Boundary terms in a cluster bound for the spinless t–V model on the diamond chain at n = 2/9

Spinless fermions move on an infinite one-dimensional lattice with sites A, B and C in each cell. Each cell's bonds, with the far end's cell offset in brackets, are A–B, A–C, B–A(1), C–A(1). Coordination numbers are 4 for A, and 2 for B and C.

  H = Σ_bonds [−t T_ij + V n_i n_j],

with T_ij = c†_i c_j + h.c. and n_i = c†_i c_i. Here t = 1 and V = 2. There are n = 2/9 fermions per site, or 2/3 per cell, and e is the ground-state energy per site.

Take the cluster A0 B0 C0 A1 B1 C1, with sites numbered 1 to 6 in that order. Sites are named by position, so B1 is site B of cell 1. Which equalities between the means of equivalent operators raise its lower bound on e most, starting from equal weights?

Bounds are rounded outwards (lower ones down, upper ones up). Gaps and percentages come from the printed numbers.

Averaging a ground state over the lattice's symmetries keeps its energy and gives equivalent terms equal means. The equivalent sites are B ~ C. So if a cluster operator h has the same total coefficient, for each type of term, as one cell of H − μ Σ n_i, then 3e − (2/3)μ = ⟨h⟩, which is at least the lowest level λ of h over all sectors of particle number. Each bound has its own best μ, and a cluster's means refer to a mixture of the lowest states of h with the right density. The cluster has the bonds 12 13 24 34 45 46. Equal weights give
  h = −(2/3)(T_12 + T_13 + T_24 + T_34 + T_45 + T_46) + (4/3)(n_1 n_2 + n_1 n_3 + n_2 n_4 + n_3 n_4 + n_4 n_5 + n_4 n_6) − μ[0.5(n_1 + n_2 + n_3 + n_4 + n_5 + n_6)],
and e ≥ −0.54138 at μ ≈ −0.59. The largest sector has 20 states. Some of the means that should agree are (uncertified)
  n_1 0.292, n_4 0.375;
  n_2 0.187, n_5 0.146.

Upper bounds come from trial states. Uncorrelated sites, filled at random, have energy 32/243. A Hartree–Fock state with about equal densities on equivalent sites gives e ≤ −0.47297. Matrix-product states of bond dimension 16, 40 and 100 give e ≤ −0.48398, −0.48408 and −0.48409. A gap is the distance from a lower bound to −0.48409, relative to the energy 32/243 + 0.48409 ≈ 0.61578 gained over the uncorrelated sites.

If operators F and G are equivalent in the lattice, a multiple of F − G may be added to h, and the best one forces ⟨F⟩ = ⟨G⟩. Below, operators are averaged over the permutations generated by (5 6) and (2 3). For the five types of operator whose means disagree most, among simple ones on up to three orbitals, imposing just the most violated relation gives
  n_4 − n_1, with mean 0.083: e ≥ −0.53935;
  T_23 − T_56, with mean 0.083: e ≥ −0.53935;
  n_2 − n_5, with mean 0.041: e ≥ −0.53935;
  n_4 T_12 − n_1 T_24, with mean 0.039: e ≥ −0.53722;
  n_4 T_23 − n_4 T_56, with mean 0.025: e ≥ −0.53722.
Each step below makes such trials and keeps the best, reoptimizing all coefficients. An arrow is a translation, and ~ another symmetry.
step | F | G | their sites | ⟨F⟩, ⟨G⟩ before | both after | lower bound | its rise as a share of the starting gap
1 | n_4 T_12 | n_1 T_24 | A1 A0 B0 ~ A0 B0 A1 | 0.078, 0.039 | 0.063 | −0.53722 | 7.3%
2 | T_23 | T_56 | B0 C0 → B1 C1 | 0.364, 0.286 | 0.325 | −0.53544 | 3.1%
3 | T_45 | T_12 | A1 B1 → A0 B0 | 0.449, 0.378 | 0.417 | −0.53342 | 3.5%
4 | n_1 T_23 | n_4 T_56 | A0 B0 C0 → A1 B1 C1 | 0.014, 0.010 | 0.013 | −0.53313 | 0.5%
5 | n_4 | n_1 | A1 → A0 | 0.339, 0.321 | 0.333 | −0.53273 | 0.7%
6 | T_12 | T_24 | A0 B0 ~ B0 A1 | 0.415, 0.407 | 0.412 | −0.53223 | 0.9%

Steps 1, 2 and 4 bring in operators that h did not contain. Rounded to three decimals, the final certificate, at μ = −0.744, adds to h
  0.154(n_4 T_12 − n_1 T_24) + 0.295(T_23 − T_56) + 0.192(T_45 − T_12) + 0.137(n_1 T_23 − n_4 T_56) + 0.295(n_4 − n_1) + 0.385(T_12 − T_24).
With 0, 1, 2, … fermions the lowest levels are about 0.00, −1.101, −1.101, −0.24, 0.57, 3.54, 10.23. The proved minimum gives e ≥ [−1.10074 − 0.744 × 2/3]/3 ≥ −0.53225. A separate certificate, not shown, has less rounded coefficients, and its own minimum over all particle numbers gives −0.53223.

Optimizing the weights of H's terms imposes 6 relations and gives −0.53223. Whole families add next to nothing to that. The trials were of T_ij, n_i n_j, n_k T_ij and n_k n_i n_j, alone and in combination.

The gap 0.04814 of the best bound splits among the terms of H by the difference of their uncertified means:
term | coefficient per site | mean in the bound | in the best trial state | part of the gap
T_ij | −4/3 | 0.4120 | 0.3831 | 0.0385
n_i n_j | 8/3 | 0.0064 | 0.0100 | 0.0096

Result: −0.53223 ≤ e ≤ −0.48409, a gap of 7.8%. The lower bound comes from the separate certificate for step 6. The best mean-field energy found, −0.47297, is too high by 0.01112 to 0.05926.